Contact forces on a line: energy bounds for ABCD with masses 1 : 1 : 1 : 1

Particles on a continuous line, at zero total momentum, have H = Σpᵢ²/2mᵢ − Σgᵢⱼ δ(xᵢ − xⱼ), with ħ = 1, masses m_A = 1, m_B = 1, m_C = 1 and m_D = 1, and couplings g_AB = 1, g_AC = 2, g_AD = 3, g_BC = 2, g_BD = 4 and g_CD = 2. Bound the bottom E of the spectrum of ABCD, and test its stability.

Bounds given as decimals are rounded outwards (lower ones down, upper ones up), and decimal values of ε down. Percentages come from the printed numbers.

Pairs. If the kinetic energy is shared out as Σaᵢⱼpᵢⱼ², with pᵢⱼ conjugate to xᵢ − xⱼ, each attractive pair contributes at least −g²/4a. With μ the reduced mass, the naive a = 1/(6μ) drops the pairs' overall motion, and Hall and Post's a = (mᵢ + mⱼ)/(2μΣm) does not. Their optimized version also mixes spectators' momenta into each pᵢⱼ (particles are numbered alphabetically). Percentages are gaps to the best upper bound, relative to its size.
The attractive pairs AB, AC, AD, BC, BD and CD get a = (1/3, 1/3, 1/3, 1/3, 1/3, 1/3) and E ≥ −3/4 − 3 − 27/4 − 3 − 12 − 3 = −57/2 (99%), or a = (1/2, 1/2, 1/2, 1/2, 1/2, 1/2) and E ≥ −1/2 − 2 − 9/2 − 2 − 8 − 2 = −19 (33%). With p₁₂ = (p₁ − p₂)/2 − (1/35)p₃ − (1/14)p₄, p₁₃ = (p₁ − p₃)/2 − (1/72)p₂ + (1/36)p₄, p₁₄ = (p₁ − p₄)/2 − (1/6)p₂ − (1/15)p₃, p₂₃ = (p₂ − p₃)/2 + (1/68)p₁ + (7/68)p₄, p₂₄ = (p₂ − p₄)/2 − (1/10)p₁ − (1/25)p₃ and p₃₄ = (p₃ − p₄)/2 − (3/32)p₁ − (9/64)p₂, the shares can be a = (0.2192, 0.4672, 0.6271, 0.4342, 0.7649, 0.4319), rounded down, and E ≥ −16.72 (17%).

Orderings. Cut space into the orderings of the particles, and split each contact's g into shares y and y′ for the two orderings that meet there. In one ordering, give the particles numbers u that step up by y from left to right. Completing the squares |∂ᵢΨ + 2mᵢuᵢΨ|², with Σmu shifted to 0, absorbs those shares and leaves the energy ε = −2[Σmu² − (Σmu)²/Σm], so E ≥ min ε. One choice is y = g/2. Another is Barta's, 2mᵢuᵢ = −∂ᵢ ln ψ for ψ = exp(−Σκᵢⱼ|xᵢ − xⱼ|) with κ = μg, and then ε is ψ's local energy. Mirror images are counted together.
Here κ = 1/2 (AB), 1 (AC), 3/2 (AD), 1 (BC), 2 (BD) and 1 (CD).
ordering | ε for y = g/2 | 2mu from ψ | its ε
ABCD | −59/8 | −3, −5/2, 1, 9/2 | −73/4
ABDC | −131/8 | −3, −5/2, 5/2, 3 | −61/4
ACBD | −35/2 | −3, −1, −1/2, 9/2 | −61/4
ACDB | −35/2 | −3, −1, 1/2, 7/2 | −45/4
ADBC | −195/8 | −3, −3/2, 3/2, 3 | −45/4
ADCB | −107/8 | −3, −3/2, 1, 7/2 | −49/4
BACD | −59/8 | −7/2, −2, 1, 9/2 | −75/4
BADC | −91/8 | −7/2, −2, 5/2, 3 | −63/4
BCAD | −107/8 | −7/2, −1, 0, 9/2 | −67/4
BDAC | −23 | −7/2, −1/2, 1, 3 | −45/4
CABD | −13 | −3, −1, −1/2, 9/2 | −61/4
CBAD | −75/8 | −3, −3/2, 0, 9/2 | −63/4
Halving is limited by ADBC, where u = (0, 3/2, 7/2, 9/2) and E ≥ −2[139/4 − (19/2)²/4] = −195/8 (70%). Barta's choice is limited by BACD, and gives E ≥ −75/4 (31%).

Best shares. Maximizing min ε, with y + y′ ≥ g at each contact, is a convex problem, whose solution is rounded here. The last column compares its multipliers with the orderings' probabilities in the best one-term trial state, each rounded so that they add up to 1.
ordering | y | ε | probability
ABCD | 0.332, 1.511, 1.528 | −14.37 | 0.073 / 0.066
ABDC | 0.291, 2.269, 0.472 | −14.36 | 0.092 / 0.092
ACBD | 0.962, 0.489, 2.203 | −14.37 | 0.086 / 0.084
ACDB | 1.069, 0.802, 1.797 | −14.37 | 0.091 / 0.100
ADBC | 0.931, 1.731, 0.705 | −14.36 | 0.096 / 0.106
ADCB | 1.099, 1.198, 1.295 | −14.36 | 0.085 / 0.091
BACD | 0.668, 1.338, 1.491 | −14.36 | 0.065 / 0.057
BADC | 0.709, 1.999, 0.509 | −14.37 | 0.082 / 0.079
BCAD | 1.127, 0.662, 1.901 | −14.36 | 0.072 / 0.066
BDAC | 1.683, 1.001, 0.931 | −14.36 | 0.093 / 0.100
CABD | 1.038, 0.312, 2.317 | −14.37 | 0.086 / 0.083
CBAD | 0.873, 0.688, 2.069 | −14.37 | 0.079 / 0.076
So E ≥ −14.37, and with six decimals in y, E ≥ −14.360 (0.38%, 0.08 s).

Upper bounds. The state exp(−Σ c × gap between neighbours) is continuous if each rate c depends only on the two groups that the gap separates, and an ordering then has weight Π1/c, as does its mirror image.
Barta's ψ has c = 3 (A|BCD), 7/2 (B|ACD), 3 (C|ABD), 9/2 (D|ABC), 11/2 (AB|CD), 4 (AC|BD) and 9/2 (AD|BC), and the weighted mean of its ε gives E ≤ −14.20. Rates (3.1, 3.6, 3.1, 4.3, 5.3, 4.2, 4.6) give −14.269, and a sum of six such terms gives −14.306 (11 s).

Result. The same method bounds the fragments, whose energies are the break-up thresholds. For the whole cluster, −14.360 ≤ E ≤ −14.306. The thresholds obey E(ABD) ≥ −7.787, E(BCD) ≥ −7.533, E(ACD) ≥ −5.547 and E(BD) + E(AC) ≥ −5.000, and the rest are no lower than the last, so ABCD is stable by at least 6.5.